Consistent marginals for a spin-½ Heisenberg strip with four sites, one square and two pentagons per cell

Each cell n ∈ ℤ has spins aₙ, bₙ, cₙ and dₙ of length ½ (ħ = 1), and

H = Σₙ [aₙ·bₙ + aₙ·dₙ + bₙ·cₙ + bₙ·aₙ₊₁ + cₙ·dₙ + dₙ·bₙ₊₁].

Bound the ground-state energy per cell, e, by requiring a cluster's density matrix to look translation invariant.

Gaps and percentages come from the printed, rounded numbers, unless stated otherwise.

On the consecutive sites d₁, a₂, b₂, c₂, d₂, a₃, b₃ (written d₁…b₃), sharing each term equally among its copies gives

K = (1/2) (a₂·b₂ + a₃·b₃ + d₁·b₂ + d₂·b₃) + a₂·d₂ + b₂·c₂ + b₂·a₃ + c₂·d₂,

whose translates add up to H. The sectors of K begin at −2.328 for total spin ½ (14 multiplets), −2.109 for 3/2 (14), −0.656 for 5/2 (6) and 1.5 for 7/2 (1). So e ≥ −2.328 (bounds are verified and rounded outwards). Averaged over translations, the true state has the same reduced density matrix (marginal) on d₁a₂b₂ and d₂a₃b₃, and minimizing ⟨K⟩ under that condition raises the bound to −2.204. To see what matters, each row below requires one more operator to have the same mean on all its copies in the cluster. Each was picked for its gain and simplicity, from up to 13 tried at that step.

operator | copies' means in the previous optimal density matrix | e ≥ | part of the full gain so far
aₙ·bₙ | −0.30, −0.65 | −2.245 | 67%
dₙ·aₙ₊₁ | 0.14, −0.10 | −2.205 | 99%

The multipliers of these conditions add terms that cancel between translates. Rounded, they give the certificate

K′ = 0.9 a₂·b₂ + 0.1 a₃·b₃ + a₂·d₂ + b₂·c₂ + b₂·a₃ + c₂·d₂ + 0.5 d₁·b₂ + 0.5 d₂·b₃ + 0.3 d₁·a₂ − 0.3 d₂·a₃.

The sectors of K′ begin at −2.208 for total spin ½, −2.2103 for 3/2, −0.833 for 5/2 and 1.5 for 7/2. So e ≥ −2.211. The last row's −2.205 uses the multipliers before rounding, and the full −2.204 uses all the conditions, in separate certificates.

On c₁…b₃, equal shares give −2.528, and equal marginals on c₁…b₂ and c₂…b₃ give −2.155.

operator | copies' means in the previous optimal density matrix | e ≥ | part of the full gain so far | lost if only this row is dropped (from unrounded values)
cₙ·dₙ | −0.72, −0.19 | −2.328 | 54% | 19%
aₙ·bₙ | −0.30, −0.65 | −2.245 | 76% | 26%
cₙ·aₙ₊₁ | −0.20, 0.17 | −2.178 | 94% | 14%
(cₙ·bₙ₊₁)(dₙ·aₙ₊₁) | 0.061, 0.025 | −2.164 | 98% | 4%
cₙ·bₙ₊₁ | 0.017, 0.066 | −2.161 | 98% | 1%

Rounded, the multipliers of these conditions give

K″ = a₂·b₂ + a₂·d₂ + b₂·c₂ + b₂·a₃ + 0.2 c₁·d₁ + 0.8 c₂·d₂ + 0.5 d₁·b₂ + 0.5 d₂·b₃ − 0.7 c₁·a₂ + 0.7 c₂·a₃ + 0.7 (c₁·b₂)(d₁·a₂) − 0.7 (c₂·b₃)(d₂·a₃) − 0.1 c₁·b₂ + 0.1 c₂·b₃.

The lowest sectors of K″ begin at −2.143 for total spin 0, −2.175 for 1 and −2.1804 for 2. So e ≥ −2.181. The last row's −2.161 uses the multipliers before rounding, and the full −2.155 uses all the conditions, in separate certificates.

Matrix-product states of bond dimension χ give e ≤ −1.721 (χ = 2), −2.046 (χ = 4), −2.1029 (χ = 8), −2.1054 (χ = 16) and −2.1057 (χ = 32). The best product state found has −1.2503, so the correlation energy is about 0.8554. The table's three lower bounds impose no condition, equal means for the terms of H, and equal marginals. The gap from the third to −2.1057 is given relative to the correlation energy.

best cluster tried of each length | states | no condition | terms of H | marginals | gap | time
a₁…b₂ | 64 | −2.271 | −2.240 | −2.240 | 16% | 0.1 s
d₁…b₃ | 128 | −2.328 | −2.216 | −2.204 | 11% | 0.05 s
c₁…b₃ | 256 | −2.528 | −2.216 | −2.155 | 5.8% | 0.09 s
b₁…b₃ | 512 | −2.291 | −2.158 | −2.133 | 3.2% | 0.1 s
a₁…b₃ | 1024 | −2.216 | −2.138 | −2.118 | 1.4% | 0.5 s
d₁…b₄ | 2048 | −2.241 | −2.132 | −2.1108 | 0.60% | 1 s
d₁…c₄ | 4096 | −2.263 | −2.132 | −2.1094 | 0.43% | 9 s

Hence −2.1094 ≤ e ≤ −2.1057. The lower bound comes from the marginals on d₁…c₄, by a separate certificate that is not printed. On d₁…c₄, operators outside H close 86% of the gap left at −2.132.

uncertified mean | optimum on 7 spins | on 12 | trial state
aₙ·bₙ | −0.334 | −0.424 | −0.435
aₙ·dₙ | −0.527 | −0.496 | −0.495
bₙ·cₙ | −0.436 | −0.496 | −0.496
bₙ·aₙ₊₁ | −0.355 | −0.128 | −0.118
cₙ·dₙ | −0.418 | −0.441 | −0.447
dₙ·bₙ₊₁ | −0.133 | −0.124 | −0.115
dₙ·aₙ₊₁ | −0.033 | 0.029 | 0.031

The optimum has entropy 1.46 bits on d₁…b₃ but 2.54 on d₁a₂b₂, a drop that no translation-invariant state can have. On d₁…c₄ the drop is 0.42 bits.